Density-matrix conditions for the anion of p-phenylenediamine in the Pariser–Parr–Pople model

The neutral parent is C₆H₈N₂, with the SMILES Nc1ccc(N)cc1. Its eight heavy atoms, numbered in that order, have one π orbital each, and the eight bonds are 1–2–3–4–5–6, 7–8, 2–8 and 5–7. The Hamiltonian is H = −t Σ hᵢⱼ + Σ εᵢnᵢ + U Σ nᵢ↑nᵢ↓ + Σ Vᵢⱼ(nᵢ − zᵢ)(nⱼ − zⱼ), where hᵢⱼ = Σσ (c†ᵢσ cⱼσ + h.c.) hops along a bond. Here t = 2.4 eV and U = 11.26 eV. The site energy εᵢ is −10 eV on nitrogens 1 and 6, and 0 elsewhere. The core charge zᵢ is 2 on atoms 1 and 6, and 1 elsewhere. The geometry is idealized as flat, with bonds of 1.4 Å, regular rings and radial bonds from the rings. The last sum has each pair of atoms once. At r Å apart, Vᵢⱼ is Ohno's form U/√(1 + (Ur/14.4)²) rounded to 0.01 eV, which at the shortest distances gives 7.59 eV at 1.40 Å, 5.25 eV at 2.425 Å and 4.68 eV at 2.80 Å.

We bound E₀, the lowest energy of this finite lattice model with 11 π electrons and any spin, by minimizing ⟨H⟩ under conditions that every two-electron density matrix obeys. The dual solutions are verified in interval arithmetic.

Bounds are rounded outwards (lower ones down, upper ones up). Gaps, gains and their percentages come from the printed numbers.

The Hückel levels are −10.624, −10.593, −4.484, −2.400, −1.940, 2.400, 2.708 and 4.933 eV, so 11 free electrons leave an open shell, with one in the orbital at 2.400 eV. The best determinant found gives E₀ ≤ −21.064 eV and a Lanczos vector of spin 1/2 over 1568 determinants gives E₀ ≤ −21.685 eV, a correlation energy of 0.621 eV.

Averaged over spin rotations and the four permutations of the atoms that preserve H, the one- and two-electron density matrices have 334 distinct entries, which fix ⟨H⟩ and are tied by ⟨Σnᵢ⟩ = 11 and ⟨c†c(Σnᵢ − 11)⟩ = 0. Condition D asks for ⟨A†A⟩ ≥ 0 for every combination A of products cc, which gives blocks of 36 singlet and 28 triplet pairs. Alone, it lets all 55 electron pairs take the ground state of two electrons with the one-body terms divided by 10, after the products of charges are expanded. That energy is at least −6.7617 eV for a singlet and −6.7616 eV for a triplet, so E₀ ≥ 215.96 + 55×(−6.7617) = −155.9335 eV. This puts 5.42 electrons in one orbital.

Q does the same for c†c†, and G for c†c less a constant, with 64 charge and 64 spin operators. T1 and T2 ask for ⟨A†A + AA†⟩ ≥ 0 with A made of ccc or of c†cc, in which three-electron terms cancel; T2 has 512 spin-½ and 224 spin-3/2 operators. Symmetry splits the blocks further.

conditions | largest block | seconds | E₀ ≥ | gap/correlation energy
DQ | 14 | 0.2 | −25.925 | 683%
DG | 20 | 0.5 | −22.354 | 108%
DQG | 20 | 0.7 | −21.959 | 44%
DQG + T1 | 47 | 2.1 | −21.823 | 22%
DQG + T2 terms within a bond | 20 | 0.7 | −21.959 | 44%
DQG + T2 terms on any two atoms | 54 | 1.2 | −21.942 | 41%
DQG + T1 + T2 | 144 | 15 | −21.758 | 12%
DQG at Sᶻ = ½, without the spin average | 40 | 6.6 | −21.822 | 22%

The optima found violate the missing conditions by these lowest eigenvalues, for A with a unit vector of coefficients over distinct products of spin orbitals.

optimum | Q (singlet, triplet) | G (charge, spin) | T1 (spin ½, 3/2) | T2 (spin ½, 3/2)
D | −4.3, −4.3 | −24, −24 | −4.4, −4.4 | −24, −24
DQ | imposed | −1.1, −0.45 | −0.42, −0.30 | −1.2, −0.56
DG | −0.065, −0.033 | imposed | −0.057, −0.043 | −0.081, −0.042
DQG | imposed | imposed | −0.024, −0.012 | −0.024, −0.025
DQG + T1 | imposed | imposed | imposed | −0.0072, −0.0070

A most violated T2 operator at the DQG optimum has 0%, 45% and 55% of its weight on one, two and three atoms. Of the 0.201 eV that T1 and T2 gain together, T1 alone brings 68% and T2 within bonds 0%. Taking one block out of DQG lowers its unrounded bound (in eV) by 3.268 for G's charge block, 0.177 for Q's singlets, 0.165 for G's spin block, 0.142 for Q's triplets and 0.111 for D's singlets, and by under 0.001 for D's triplets. Some of the uncertified optimal moments compare with the symmetry-averaged trial state's as follows.

moment | DQ | DQG | all five | trial state
⟨n₁⟩ | 1.903 | 1.906 | 1.904 | 1.903
⟨n₂⟩ | 1.222 | 1.055 | 1.039 | 1.021
⟨n₃⟩ | 1.187 | 1.269 | 1.278 | 1.288
⟨n₁↑n₁↓⟩ | 0.903 | 0.907 | 0.905 | 0.904
⟨n₂↑n₂↓⟩ | 0.242 | 0.229 | 0.229 | 0.224
⟨n₃↑n₃↓⟩ | 0.202 | 0.332 | 0.351 | 0.362
⟨h₁₂⟩ | 0.512 | 0.590 | 0.601 | 0.612
⟨h₂₃⟩ | 0.490 | 1.185 | 1.207 | 1.230
⟨h₃₄⟩ | 0.460 | 0.842 | 0.823 | 0.795
⟨S₁·S₂⟩ | −0.003 | −0.025 | −0.028 | −0.030
⟨S₂·S₃⟩ | −0.052 | −0.212 | −0.201 | −0.199
⟨S₃·S₄⟩ | −0.046 | −0.085 | −0.059 | −0.040
natural occupation 5 | 1.409 | 1.935 | 1.941 | 1.947
natural occupation 6 | 1.018 | 0.933 | 0.961 | 1.003
natural occupation 7 | 0.983 | 0.150 | 0.111 | 0.052

As the electron number N varies, the first three rungs give these lower bounds.

N | best determinant | trial spin | E₀ ≤ | DQ | DG | DQG | last gap/correlation energy
8 | −33.838 | 0 | −34.953 | −57.061 | −35.313 | −35.216 | 24%
9 | −36.074 | 1/2 | −36.888 | −50.610 | −37.690 | −37.265 | 46%
10 | −32.768 | 0 | −33.588 | −40.900 | −33.903 | −33.731 | 17%
11 | −21.064 | 1/2 | −21.685 | −25.925 | −22.354 | −21.959 | 44%
12 | −2.585 | 1 | −3.062 | −5.578 | −3.889 | −3.350 | 60%